E⊗e Jahn–Teller model with spin–orbit splitting: second level of a sector

A doublet (σz = ±1, σ₊ = σ₋† = |↑⟩⟨↓|) couples to the two circular components a and b of an untruncated vibration. In units of a's quantum,
H = a†a + b†b + 1.5σz + 0.2(aσ₊ + a†σ₋) + 0.2(b†σ₊ + bσ₋).
Enclose the second-lowest eigenvalue E among the states that H connects to |0,1,↓⟩ (no quanta in a, one in b).

Bounds are rounded outwards (lower ones down, upper ones up). Gaps and percentage errors come from the printed numbers.

aσ₊ annihilates |0,1,↓⟩, and b†σ₊ and a†σ₋ alternately generate |0,1,↓⟩, |0,2,↑⟩, |1,2,↓⟩, |1,3,↑⟩, |2,3,↓⟩, …. In this chain d(n) = ⟨n|H|n⟩ and β(n) = ⟨n−1|H|n⟩², counting sites from 0.
|j,j+1,↓⟩: d(2j) = j + (j+1) − 1.5 = 2j − 0.5, β(2j) = 0.04j.
|j,j+2,↑⟩: d(2j+1) = j + (j+2) + 1.5 = 2j + 3.5, β(2j+1) = 0.04(j+2).
Thus d = −0.5, 3.5, 1.5, 5.5, 3.5, 7.5, 5.5, 9.5, … and β = 0, 0.08, 0.04, 0.12, 0.08, 0.16, 0.12, 0.2, ….

For any weight q > 0, a link can lower the energy by at most qψ(n)² + (β/q)ψ(n−1)², by a completed square. So H ≥ diag R, with R(n) = d(n) − q(n) − β(n+1)/q(n+1) and q(0) = 0. For the tail, q(2j) = j and q(2j+1) = 1.25(j+2) give
R(2j) = 2j − 0.5 − j − 0.032 = j − 0.532,
R(2j+1) = 2j + 3.5 − 1.25(j+2) − 0.04 = 0.75j + 0.96.
Beyond site 4, R(n) ≥ R(5) = 2.46 ≥ x = 1.45, so there the pivots of H − x, eliminated inwards by p(n) = d(n) − x − β(n+1)/p(n+1), are at least q(n). From q(5) = 5, rounding down:
p(4): 2.05 − 0.16/5 → 2.018
p(3): 4.05 − 0.08/2.018 → 4.01
p(2): 0.05 − 0.12/4.01 → 0.02
p(1): 2.05 − 0.04/0.02 → 0.05
p(0): −1.95 − 0.08/0.05 → −3.55
With one negative pivot, Sylvester's law of inertia allows at most one level below x, so E ≥ 1.45.

Cutting the chain after site 4 can only raise each level (Ritz). At x = 1.452, rounding up:
p(4): 2.048 → 2.048
p(3): 4.048 − 0.08/2.048 → 4.009
p(2): 0.048 − 0.12/4.009 → 0.019
p(1): 2.048 − 0.04/0.019 → −0.057
p(0): −1.952 + 0.08/0.057 → −0.548
Two are negative, so E < 1.452.

Likewise, with more digits and enough sites to converge, for levels 1 to 3:
level | uncoupled | lower | upper
1 | −0.5 | −0.5201 | −0.5199
2 | 1.5 | 1.4509 | 1.4510
3 | 3.5 | 3.4226 | 3.4227
Levels 1 and 2 stay at least 1.97 apart.

Levels 1 to 3 have the mean spacing D ≈ 1.97. Each row is a separate certificate, whose pivots keep more digits than the worked ones.
last site kept | lower (pivots) | upper (chain cut there) | gap/D | time
1 | 0.46 (tail) | 3.52 | 1.6 | 2 ms
2 | 1.448 | 1.481 | 0.017 | 3 ms
3 | 1.45092 | 1.45123 | 1.6e-4 | 3 ms
4 | 1.4509322 | 1.4509369 | 2.4e-6 | 3 ms
5 | 1.450933073 | 1.450933099 | 1.3e-8 | 3 ms
(tail): set by the least R further out.

The uncertified eigenvector's largest weight is 98% on |1,2,↓⟩, with ⟨a†a⟩ ≈ 0.991, ⟨b†b⟩ ≈ 2.01 and ⟨σz⟩ ≈ −0.967. Second-order perturbation theory about site 2 gives 1.5 − 0.04/2 − 0.12/4 ≈ 1.45000, which is too low by 0.047% of D.